Weighted clusters for the spin-1/2 Heisenberg model on a four-coordinated tetragonal net, J = (1, 1)

Spins 1/2 sit on an infinite four-coordinated tetragonal net. Its 3D cell has eight sites (A1 to A8), and A5(0,0,−1) is A5 shifted by (0,0,−1) cells. Each cell's 16 bonds form two symmetry classes:
class 1, J₁ = 1: A1–A2, A1–A5(0,0,−1), A2–A8, A3–A4, A3–A6, A4–A7(0,0,1), A5–A8, A6–A7 (making chains)
class 2, J₂ = 1: A1–A3, A1–A3(0,−1,−1), A2–A6(0,−1,0), A2–A6(1,−1,−1), A4–A5, A4–A5(−1,0,0), A7–A8(−1,0,0), A7–A8(−1,1,0) (making chains)
H = Σ J Sᵢ·Sⱼ counts each bond once, with ħ = 1. Bound the ground-state energy per site, e.

Bounds are rounded outwards (lower ones down, upper ones up), and a tiny safety margin can shift even round values. Unless stated otherwise, gaps and percentages come from the printed numbers.

Let c₁, c₂ be the means of ⟨S·S⟩ over each class. Then e = c₁ + c₂. Adding angular momenta shows 2c₁ + 2c₂ ≥ −3/2 on a four-arm star (A1, A2, A3, A5(0,0,−1), A3(0,−1,−1)). Multiplying by 0.5 gives e ≥ −0.7500.

Any state bounds e from above. These repeat a unit along the given cell vectors, perhaps with commuting or disjoint gates on top, so that interval arithmetic can evaluate them on the infinite lattice.
optimized unit | repeated by | e ≤
eight unentangled spins | (1,0,0) (0,1,0) (0,0,1) | −0.5 + 10⁻⁶
eight spins with 16 commuting gates exp(−iθSᶻSᶻ), one a bond, in local axes | (1,0,0) (0,1,0) (0,0,1) | −0.6394
one 16-site cluster | (1,0,0) (1,−1,−2) (0,1,0) | −0.5943
one 16-site cluster joined by four 4-site gates | (1,0,0) (1,−1,−2) (0,1,0) | −0.6418

For Anderson's cluster bound, spread one cell's total couplings, 8 for c₁ and 8 for c₂, over the matching terms in a cluster, to make an operator W. Averaged over its symmetry copies, ⟨W⟩ = 8e in the ground state, so e ≥ λ/8 for its lowest eigenvalue λ. The weights can be tuned, and other terms added with weights that cancel over equivalent places, since neither changes that average. These are six of 48 clusters tried with tuned weights, each the best trade-off of bound and simplicity in its size range, except IV, picked as a weaker contrast:
I, A1 with its four neighbours: A1, A2, A5(0,0,−1), A3, A3(0,−1,−1)
II, A1 with its four neighbours and two further sites: A1, A2, A5(0,0,−1), A3, A3(0,−1,−1), A4(0,0,−1), A6(0,−1,0)
III, A1 with its four neighbours and six further sites: A1, A2, A5(0,0,−1), A3, A3(0,−1,−1), A8, A8(0,0,−1), A4(0,0,−1), A6(0,−1,0), A4(1,0,−1), A6(1,−1,−1)
IV, an octagon with four of its 16 neighbours: A1, A2, A8, A7(1,0,0), A8(0,1,0), A5(0,1,0), A1(0,1,1), A3, A4, A6, A6(1,0,0), A4(1,0,−1)
V, A1 with its four neighbours and eight further sites: A1, A2, A5(0,0,−1), A3, A3(0,−1,−1), A8, A8(0,0,−1), A4(0,0,−1), A6(0,−1,0), A4(1,0,−1), A6(1,−1,−1), A1(0,1,1), A1(0,−1,−1)
VI, an octagon with eight of its 16 neighbours: A1, A2, A8, A7(1,0,0), A8(0,1,0), A5(0,1,0), A1(0,1,1), A3, A4, A6, A6(1,0,0), A4(1,0,−1), A4(0,1,0), A6(0,−1,0), A4(1,1,0), A6(1,−1,−1)

The table has certified lower bounds on e, with the number of free weights in brackets. The gap is from a row's best bound to the best trial state's energy, relative to that energy's magnitude, 0.6418.
cluster | sites | bonds by class | equal weights | tuned weights | added pair terms | added four-site terms | gap | seconds
I | 5 | 2+2 | −0.7501 | none free | none free | none free | 17% | <0.1
II | 7 | 2+4 | −0.8272 | −0.7501 (1) | −0.7501 (2) | none free | 17% | <0.1
III | 11 | 4+6 | −0.7475 | −0.7262 (3) | −0.7099 (14) | −0.7091 (110) | 10% | 23
IV | 12 | 8+4 | −0.7748 | −0.7462 (1) | −0.7171 (6) | −0.7170 (7) | 12% | 0.7
V | 13 | 4+8 | −0.7883 | −0.7196 (4) | −0.6992 (17) | not run | 8.9% | 2
VI | 16 | 8+8 | −0.7336 | −0.7292 (2) | −0.6939 (12) | not run | 8.1% | 27
On VI, tuned weights close 4.8% of the gap from −0.7336 and added pair terms 38%. The 11 sites of III beat the 12 of IV by 0.0079.

Number the sites of V from 1 to 13. Each row's terms share its weight evenly.
for | terms | equal weight | mean in a ground state of that W | tuned weight
c₁ | 1–2, 1–3 | 4 | −0.331 | 6
c₁ | 2–6, 3–7 | 4 | −0.515 | 2
c₂ | 1–4, 1–5 | 2 | −0.229 | 3.6
c₂ | 2–9, 3–8 | 2 | −0.281 | 2
c₂ | 2–11, 3–10 | 2 | −0.281 | 1.9
c₂ | 4–12, 5–13 | 2 | −0.669 | 0.5
Equal weights let c₂ be −0.669 on 4–12 but −0.229 on the equivalent 1–4. Tuning gives these two terms the weights 0.25 and 1.8, and both means become −0.354 in a mixture of the tuned W's lowest states. For total Sᶻ = 1/2, 3/2, 5/2, 7/2, 9/2, W's lowest levels are −5.7567, −5.7567, −5.7567, −5.2551, −4.3532, and no other sector goes below the least of them. With these rounded weights, interval Cholesky factorization proves W ≥ −5.7568, so e ≥ −0.7196.

That optimum still tells apart operators that the lattice makes equivalent. Added terms equalize the sets (a), (b) and (c) in turn, each the best of up to four tried, using seven of the 13 further free weights.
set | added terms | mean just before its turn | weight
(a) | S·S on 1–12, 1–13 | 0.176 | −2.115
(a) | S·S on 4–5 | 0.238 | 1.087
(a) | S·S on 8–10, 9–11 | 0.250 | 1.028
(b) | S·S on 1–8, 1–9 | 0.202 | −1.203
(b) | S·S on 2–5, 3–4 | 0.215 | 0.495
(b) | S·S on 6–10, 7–11 | 0.218 | −0.02
(b) | S·S on 6–11, 7–10 | 0.240 | 0.728
(c) | S·S on 1–10, 1–11 | 0.197 | −1.208
(c) | S·S on 2–4, 3–5 | 0.218 | 0.491
(c) | S·S on 6–9, 7–8 | 0.249 | 0.717
The six earlier weights are now 6.084, 1.916, 4.366, 1.747, 1.758, 0.129. With this rounding, W ≥ −5.5975, so e ≥ −0.6997, a gain of 0.0199. With unrounded weights, the three steps bring 69%, 9% and 22% of the gain. The table's −0.6992 comes from a separate certificate, with all 17 free weights tuned to seven decimals.

The best lower bound is the table's entry for VI with added pair terms, whose certificate isn't printed. So −0.6939 ≤ e ≤ −0.6418, which is 0.1418 to 0.1939 below the unentangled state's −0.5. Quantum Monte Carlo on 1728 sites at temperature 1/40 gives an uncertified −0.6547 ± 0.0001, 75% of the way from the lower bound to the upper.
uncertified mean | optimum of cluster VI | best trial state | difference × coefficient in e
c₁ | −0.3478 | −0.3217 | 0.0261
c₂ | −0.3461 | −0.3202 | 0.0259
The last column adds up to 0.0520, which differs from cluster VI's gap of 0.0521 owing to rounding.

Retuning cluster V, without added terms, at other values of J₂ gives these bounds, beside its uncertified means:
J₂ | e ≥ | c₁ | c₂
0.25 | −0.5024 | −0.45 | −0.20
0.5 | −0.5615 | −0.43 | −0.27
0.75 | −0.6353 | −0.40 | −0.32
1.25 | −0.8116 | −0.34 | −0.38
1.5 | −0.9094 | −0.31 | −0.40
2 | −1.1165 | −0.27 | −0.43
Used as a trial state at another J₂, the original ground state has energy e + (c₂)(J₂ − 1), which can't be below that row's bound. Since e ≤ −0.6418, J₂ = 2 gives c₂ ≥ (−1.1165 + 0.6418)/1 ≥ −0.475 and J₂ = 0.25 gives c₂ ≤ (−0.5024 + 0.6418)/(−0.75) ≤ −0.185.